CH₃⁸⁺ as an irregular cluster: a two-sided bound from Temple's inequality, with the next level bounded by Sturmians

An electron moves around these fixed nuclei, with positions (x, y, z) in bohr:
  1: charge 6 at (0, 0, 0)
  2: charge 1 at (0.45, −0.34, −0.15)
  3: charge 1 at (−0.43, −0.08, −0.24)
  4: charge 1 at (0.61, 0.11, −0.22)
E is the ground-state energy. In atomic units, without the constant repulsion between the nuclei, H = −∇²/2 + V, where V is the sum over the nuclei of −(charge)/(distance from the nucleus). Write Δ for ∇².
A variational calculation with many Gaussians gives E ≈ −23.246 (computed). It guides the search, but the proof does not rely on it. The task is to bound E from both sides, without a basis set. Proved bounds are rounded outwards at each step, and the window comes from the printed bounds.

Let E₁ be the next level. On these states (H − E)(H − E₁) ≥ 0, as no level lies between. For a trial state with mean ⟨H⟩ < E₁ and variance σ² = ⟨H²⟩ − ⟨H⟩², that gives
  ⟨H⟩ − σ²/(E₁ − ⟨H⟩) ≤ E ≤ ⟨H⟩ (Temple's inequality).
E₁ may be replaced by a proved lower bound that is still above ⟨H⟩, but not by a variational estimate, which is too high. So first bound E₁ from below.

Let T = (k² − ∇²)/2. By the Birman–Schwinger principle, H has as many levels below −k²/2 as −kT⁻¹V has eigenvalues above k. For one nucleus of charge Z, that operator's eigenvalues are Z/n, and its eigenfunctions are the Sturmians of shell n, which are hydrogen-like orbitals that all have the exponent k. Keep the shells n ≤ N on each nucleus, and raise its other eigenvalues to Z/(N + 1). In the inner product ⟨f|T|g⟩, that gives
  −kT⁻¹V ≤ C + F,
where the number C is the sum of Z/(N + 1) over the nuclei, and F is the sum of Z(1/n − 1/(N + 1)) times the projection on each shell that is kept. F has finite rank, so its eigenvalues are those of a small matrix of the Sturmians' overlaps. These are polynomials times exponentials, such as (1 + kR) exp(−kR) for two 1s Sturmians a distance R apart. If C plus F's second largest eigenvalue on these states is at most k, then E₁ ≥ −k²/2. Here are the smallest such k, rounded up, as shells are added:
  N | size of the matrix | C | k | F's two largest eigenvalues | −k²/2, rounded down
  1 | 4 | 4.500 | 5.11 | 3.085, 0.610 | −13.06
  2 | 20 | 3.000 | 4.56 | 4.349, 1.559 | −10.40
One more step, not shown, raises the bound by less than 5% of its distance from the computed E, so it is not kept. At k = 4.56, the condition was verified in interval arithmetic, which proves E₁ ≥ −10.4.

Terms that are alike share a coefficient, and are written as sums:
  Σ is over all the nuclei
  Σ_C is over nucleus 3
  Σ_D is over nucleus 4
  Σ_K is over the pair (1, 3), 0.50 apart
  Σ_L is over the pair (2, 4), 0.48 apart
  Σ_N is over the pair (1, 4), 0.66 apart
  Σ_T is over the triple (1, 2, 4)
Inside a sum, a, b and d are the electron's distances from the first, second and third nucleus. So |∇a| = 1 and Δa = 2/a, and c = ∇a·∇b is the cosine of the angle between the directions to the two nuclei. Also r² = x² + y² + z².

Now take ψ = P, with P a combination of Slater-like functions, so that Hψ = VP − ΔP/2. The variance is the mean square of Hψ/ψ − ⟨H⟩, the deviation of the local energy. The tables of regions show where that is large, but do not steer the search. Each round scans a fixed list of functions, with exponents and constants sized from the variational calculation, skipping any that are nearly combinations of those in use. Of the candidates that do not raise ⟨H⟩ too far, it keeps the one that gives the least σ². The others shown are sampled afterwards, favouring a low σ² or ⟨H⟩ but leaving out near-ties with the one kept. These rounds are only computed, and the last state is then treated rigorously.

Using the computed E, draw an exponent at random near 0.9√(−2E), and round it. Start with equal orbitals on all the nuclei, P = Σ(exp(−6a)).
Then ⟨H⟩ ≈ −12.55 and σ² ≈ 510. Temple's correction is about 510/2.2 ≈ 230.

Round 1. The variance comes from these regions:
  region | probability | share of σ² | mean deviation there
  within 0.1 of nucleus 1 | 3% | 2% | −22
  within 0.1 of nucleus 2 | 2% | 26% | 50
  within 0.1 of nucleus 3 | 2% | 26% | 60
  within 0.1 of nucleus 4 | 2% | 26% | 60
  in between | 86% | 19% | −3
  over 0.5 from every nucleus | 5% | 1% | −8
Some of the candidates have these Laplacians:
  f = Σ_N(exp(−6a)/(0.5 + b)), Δf = Σ_N((−12/(a(0.5 + b)) + 36/(0.5 + b) − 2/(b(0.5 + b)²) + 12c/(0.5 + b)² + 2/(0.5 + b)³) exp(−6a)).
  f = Σ_K(exp(−3a − 3b)/(a + b)), Δf = Σ_K((−6/(a(a + b)) − 6/(b(a + b)) + 18(1 + c)/(a + b) − 2/(a(a + b)²) − 2/(b(a + b)²) + 12(1 + c)/(a + b)² + 4(1 + c)/(a + b)³) exp(−3a − 3b)).
  f = Σ_L(exp(−5a − 5b)), Δf = Σ_L((−10/a − 10/b + 50 + 50c) exp(−5a − 5b)).
  f = Σ_C(exp(−6a)/(0.2 + a)), Δf = Σ_C((−12/(a(0.2 + a)) + 36/(0.2 + a) − 2/(a(0.2 + a)²) + 12/(0.2 + a)² + 2/(0.2 + a)³) exp(−6a)).
  f = Σ_N(exp(−6a)/(0.2 + b)), Δf = Σ_N((−12/(a(0.2 + b)) + 36/(0.2 + b) − 2/(b(0.2 + b)²) + 12c/(0.2 + b)² + 2/(0.2 + b)³) exp(−6a)).
With the coefficients that minimize σ² for each of the 90 candidates, the results include:
  function | its coefficient | ⟨H⟩ | σ²
  Σ_N(exp(−6a)/(0.5 + b)) | 120 | −22.95 | 9.31
  Σ_K(exp(−3a − 3b)/(a + b)) | 7.6 | −14.52 | 393
  Σ_L(exp(−5a − 5b)) | −3.5 | −13.88 | 497
  Σ_C(exp(−6a)/(0.2 + a)) | −0.11 | −13.36 | 415
  Σ_N(exp(−6a)/(0.2 + b)) | 240 | −22.59 | 23.1
Keep Σ_N(exp(−6a)/(0.5 + b)). Rounded, P = Σ(exp(−6a)) + 100 Σ_N(exp(−6a)/(0.5 + b)).
Then ⟨H⟩ ≈ −22.95 and σ² ≈ 9.3. Temple's correction is about 9.3/13 ≈ 0.72.

Round 2. The variance comes from these regions:
  region | probability | share of σ² | mean deviation there
  within 0.1 of nucleus 1 | 12% | 12% | 0.1
  within 0.1 of nucleus 4 | under 0.5% | 5% | 21
  over 0.5 from every nucleus | 3% | under 0.5% | −1.1
  elsewhere | 85% | 83% | within ±0.05
Some of the candidates have these Laplacians:
  f = Σ_K(exp(−6a − 3b)), Δf = Σ_K((−12/a − 6/b + 45 + 36c) exp(−6a − 3b)).
  f = Σ_N(b exp(−6a)), Δf = Σ_N((2/b − 12b/a + 36b − 12c) exp(−6a)).
  f = Σ_L((a² − b²) exp(−20a)), Δf = Σ_L((−120a + 40b²/a + 400a² − 400b² + 80bc) exp(−20a)).
  f = Σ_C(a² exp(−10a)), Δf = Σ_C((6 − 60a + 100a²) exp(−10a)).
With the coefficients that minimize σ² for each of the 89 candidates, the results include:
  function | its coefficient | ⟨H⟩ | σ²
  Σ_K(exp(−6a − 3b)) | 270 | −23.104 | 5.24
  Σ_N(b exp(−6a)) | 84 | −23.210 | 0.989
  Σ_L((a² − b²) exp(−20a)) | no gain (meaning under about 1%)
  Σ_C(a² exp(−10a)) | 69 | −22.966 | 9.14
Keep Σ_N(b exp(−6a)). Rounded, P = Σ(exp(−6a)) + 130 Σ_N(exp(−6a)/(0.5 + b)) + 80 Σ_N(b exp(−6a)).
Then ⟨H⟩ ≈ −23.212 and σ² ≈ 1.0. Temple's correction is about 1.0/13 ≈ 0.077.

Round 3. The variance comes from these regions:
  region | probability | share of σ² | mean deviation there
  within 0.1 of nucleus 1 | 12% | 3% | −0.4
  within 0.1 of nucleus 2 | under 0.5% | 1% | −5
  within 0.1 of nucleus 3 | under 0.5% | 4% | −6
  within 0.1 of nucleus 4 | under 0.5% | 11% | 14
  in between | 85% | 67% | within ±0.05
  over 0.5 from every nucleus | 3% | 14% | 1.7
Some of the candidates have these Laplacians:
  f = Σ_L(exp(−6a)/(0.5 + b)), Δf = Σ_L((−12/(a(0.5 + b)) + 36/(0.5 + b) − 2/(b(0.5 + b)²) + 12c/(0.5 + b)² + 2/(0.5 + b)³) exp(−6a)).
  f = Σ_N(b² exp(−6a)), Δf = Σ_N((6 − 12b²/a + 36b² − 24bc) exp(−6a)).
  f = Σ_L(exp(−3a − 6b)), Δf = Σ_L((−6/a − 12/b + 45 + 36c) exp(−3a − 6b)).
  f = y² exp(−6√(0.05 + r²))/(0.05 + r²), Δf = (2/(0.05 + r²) − 42y²/((0.05 + r²)√(0.05 + r²)) − 14y²/(0.05 + r²)² + 36r²y²/(0.05 + r²)² + 30r²y²/((0.05 + r²)²√(0.05 + r²)) + 8r²y²/(0.05 + r²)³) exp(−6√(0.05 + r²)).
With the coefficients that minimize σ² for each of the 88 candidates, the results include:
  function | its coefficient | ⟨H⟩ | σ²
  Σ_K(exp(−6a − 3b)) | 48 | −23.223 | 0.701
  Σ_L(exp(−6a)/(0.5 + b)) | 1.1 | −23.211 | 0.968
  Σ_N(b² exp(−6a)) | −57 | −23.225 | 0.585
  Σ_L(exp(−3a − 6b)) | −4.6 | −23.212 | 0.859
  y² exp(−6√(0.05 + r²))/(0.05 + r²) | no gain
Keep Σ_N(b² exp(−6a)). Rounded, P = Σ(exp(−6a)) + 84 Σ_N(exp(−6a)/(0.5 + b)) + 130 Σ_N(b exp(−6a)) − 60 Σ_N(b² exp(−6a)).
Then ⟨H⟩ ≈ −23.225 and σ² ≈ 0.59. Temple's correction is about 0.59/13 ≈ 0.045.

Round 4. The variance comes from these regions:
  region | probability | share of σ² | mean deviation there
  within 0.1 of nucleus 1 | 12% | 1% | 0.02
  within 0.1 of nucleus 2 | under 0.5% | 1% | −2.4
  within 0.1 of nucleus 3 | under 0.5% | 5% | −5
  within 0.1 of nucleus 4 | under 0.5% | 11% | 11
  in between | 85% | 74% | within ±0.05
  over 0.5 from every nucleus | 3% | 8% | 1.1
Some of the candidates have these Laplacians:
  f = Σ_L(exp(−3a − 3b)/(a + b)), Δf = Σ_L((−6/(a(a + b)) − 6/(b(a + b)) + 18(1 + c)/(a + b) − 2/(a(a + b)²) − 2/(b(a + b)²) + 12(1 + c)/(a + b)² + 4(1 + c)/(a + b)³) exp(−3a − 3b)).
  f = x² exp(−6√(0.1 + r²))/(0.1 + r²), Δf = (2/(0.1 + r²) − 42x²/((0.1 + r²)√(0.1 + r²)) − 14x²/(0.1 + r²)² + 36r²x²/(0.1 + r²)² + 30r²x²/((0.1 + r²)²√(0.1 + r²)) + 8r²x²/(0.1 + r²)³) exp(−6√(0.1 + r²)).
  f = Σ_K(b² exp(−6a)), Δf = Σ_K((6 − 12b²/a + 36b² − 24bc) exp(−6a)).
  f = z² exp(−6√(0.05 + r²))/(0.05 + r²), Δf = (2/(0.05 + r²) − 42z²/((0.05 + r²)√(0.05 + r²)) − 14z²/(0.05 + r²)² + 36r²z²/(0.05 + r²)² + 30r²z²/((0.05 + r²)²√(0.05 + r²)) + 8r²z²/(0.05 + r²)³) exp(−6√(0.05 + r²)).
  f = Σ_C(a exp(−20a)), Δf = Σ_C((2/a − 80 + 400a) exp(−20a)).
With the coefficients that minimize σ² for each of the 87 candidates, the results include:
  function | its coefficient | ⟨H⟩ | σ²
  Σ_L(exp(−3a − 3b)/(a + b)) | −0.43 | −23.225 | 0.578
  x² exp(−6√(0.1 + r²))/(0.1 + r²) | 22 | −23.228 | 0.477
  Σ_K(exp(−6a − 3b)) | 32 | −23.235 | 0.329
  Σ_K(b² exp(−6a)) | −13 | −23.233 | 0.459
  z² exp(−6√(0.05 + r²))/(0.05 + r²) | −2.5 | −23.226 | 0.574
  Σ_C(a exp(−20a)) | no gain
Keep Σ_K(exp(−6a − 3b)). Rounded, P = Σ(exp(−6a)) + 110 Σ_N(exp(−6a)/(0.5 + b)) + 150 Σ_N(b exp(−6a)) − 70 Σ_N(b² exp(−6a)) + 30 Σ_K(exp(−6a − 3b)).
Then ⟨H⟩ ≈ −23.234 and σ² ≈ 0.33. Temple's correction is about 0.33/13 ≈ 0.025.

Round 5. The variance comes from these regions:
  region | probability | share of σ² | mean deviation there
  within 0.1 of nucleus 1 | 12% | 3% | 0.12
  within 0.1 of nucleus 2 | under 0.5% | 3% | −4.5
  within 0.1 of nucleus 3 | under 0.5% | 1% | −1.7
  within 0.1 of nucleus 4 | under 0.5% | 14% | 10
  in between | 85% | 72% | within ±0.05
  over 0.5 from every nucleus | 3% | 7% | 0.7
Some of the candidates have these Laplacians:
  f = Σ_K(ab exp(−10a − 10b)), Δf = Σ_K((2a/b + 2b/a − 20a(2 + c) − 20b(2 + c) + 2c + 200ab(1 + c)) exp(−10a − 10b)).
  f = y exp(−6√(0.1 + r²))/(0.1 + r²), Δf = (−30y/((0.1 + r²)√(0.1 + r²)) − 10y/(0.1 + r²)² + 36r²y/(0.1 + r²)² + 30r²y/((0.1 + r²)²√(0.1 + r²)) + 8r²y/(0.1 + r²)³) exp(−6√(0.1 + r²)).
  f = Σ_L(ab exp(−5a − 5b)), Δf = Σ_L((2a/b + 2b/a − 10a(2 + c) − 10b(2 + c) + 2c + 50ab(1 + c)) exp(−5a − 5b)).
With the coefficients that minimize σ² for each of the 86 candidates, the results include:
  function | its coefficient | ⟨H⟩ | σ²
  Σ_N(exp(−6a)/(0.2 + b)) | −23 | −23.236 | 0.256
  Σ_K(ab exp(−10a − 10b)) | no gain
  Σ_L(exp(−5a − 5b)) | no gain
  y exp(−6√(0.1 + r²))/(0.1 + r²) | −5.0 | −23.238 | 0.266
  Σ_L(ab exp(−5a − 5b)) | 68 | −23.236 | 0.294
Keep Σ_N(exp(−6a)/(0.2 + b)). Rounded, P = Σ(exp(−6a)) + 120 Σ_N(exp(−6a)/(0.5 + b)) + 90 Σ_N(b exp(−6a)) − 40 Σ_N(b² exp(−6a)) + 24 Σ_K(exp(−6a − 3b)) − 23 Σ_N(exp(−6a)/(0.2 + b)).
Then ⟨H⟩ ≈ −23.236 and σ² ≈ 0.26. Temple's correction is about 0.26/13 ≈ 0.020.

Round 6. The variance comes from these regions:
  region | probability | share of σ² | mean deviation there
  within 0.1 of nucleus 1 | 12% | 5% | 0.12
  within 0.1 of nucleus 2 | under 0.5% | 2% | −1.7
  within 0.1 of nucleus 3 | under 0.5% | 2% | 0.4
  within 0.1 of nucleus 4 | under 0.5% | 2% | 2.5
  in between | 85% | 81% | within ±0.05
  over 0.5 from every nucleus | 3% | 8% | 0.7
Some of the candidates have these Laplacians:
  f = Σ_D(a² exp(−20a)), Δf = Σ_D((6 − 120a + 400a²) exp(−20a)).
  f = Σ_N(exp(−6b)/(0.2 + a)), Δf = Σ_N((−12/(b(0.2 + a)) + 36/(0.2 + a) − 2/(a(0.2 + a)²) + 12c/(0.2 + a)² + 2/(0.2 + a)³) exp(−6b)).
  f = Σ_C(exp(−20a)), Δf = Σ_C((400 − 40/a) exp(−20a)).
With the coefficients that minimize σ² for each of the 85 candidates, the results include:
  function | its coefficient | ⟨H⟩ | σ²
  Σ_D(a² exp(−20a)) | no gain
  Σ_N(exp(−6b)/(0.2 + a)) | −0.43 | −23.2363 | 0.251
  Σ_C(exp(−20a)) | −0.13 | −23.2363 | 0.252
  y exp(−6√(0.1 + r²))/(0.1 + r²) | −3.8 | −23.2401 | 0.189
  Σ_T(exp(−2a − 2b − 2d)) | 6.8 | −23.2376 | 0.215
Keep y exp(−6√(0.1 + r²))/(0.1 + r²). Rounded, P = Σ(exp(−6a)) + 120 Σ_N(exp(−6a)/(0.5 + b)) + 88 Σ_N(b exp(−6a)) − 37 Σ_N(b² exp(−6a)) + 20 Σ_K(exp(−6a − 3b)) − 23 Σ_N(exp(−6a)/(0.2 + b)) − 4y exp(−6√(0.1 + r²))/(0.1 + r²).
Then ⟨H⟩ ≈ −23.240 and σ² ≈ 0.19. Temple's correction is about 0.19/13 ≈ 0.015.
One more round still finds a gain, but only six rounds were planned, so stop here.

For the last state kept, integration with interval arithmetic on boxes, with separate bounds at the nuclei and far away, gives −23.2410 ≤ ⟨H⟩ ≤ −23.2385 and σ² ≤ 0.194. Temple's correction is at most 0.194/12.8 ≤ 0.0152, which proves −23.2562 ≤ E ≤ −23.2385, a window of 0.018.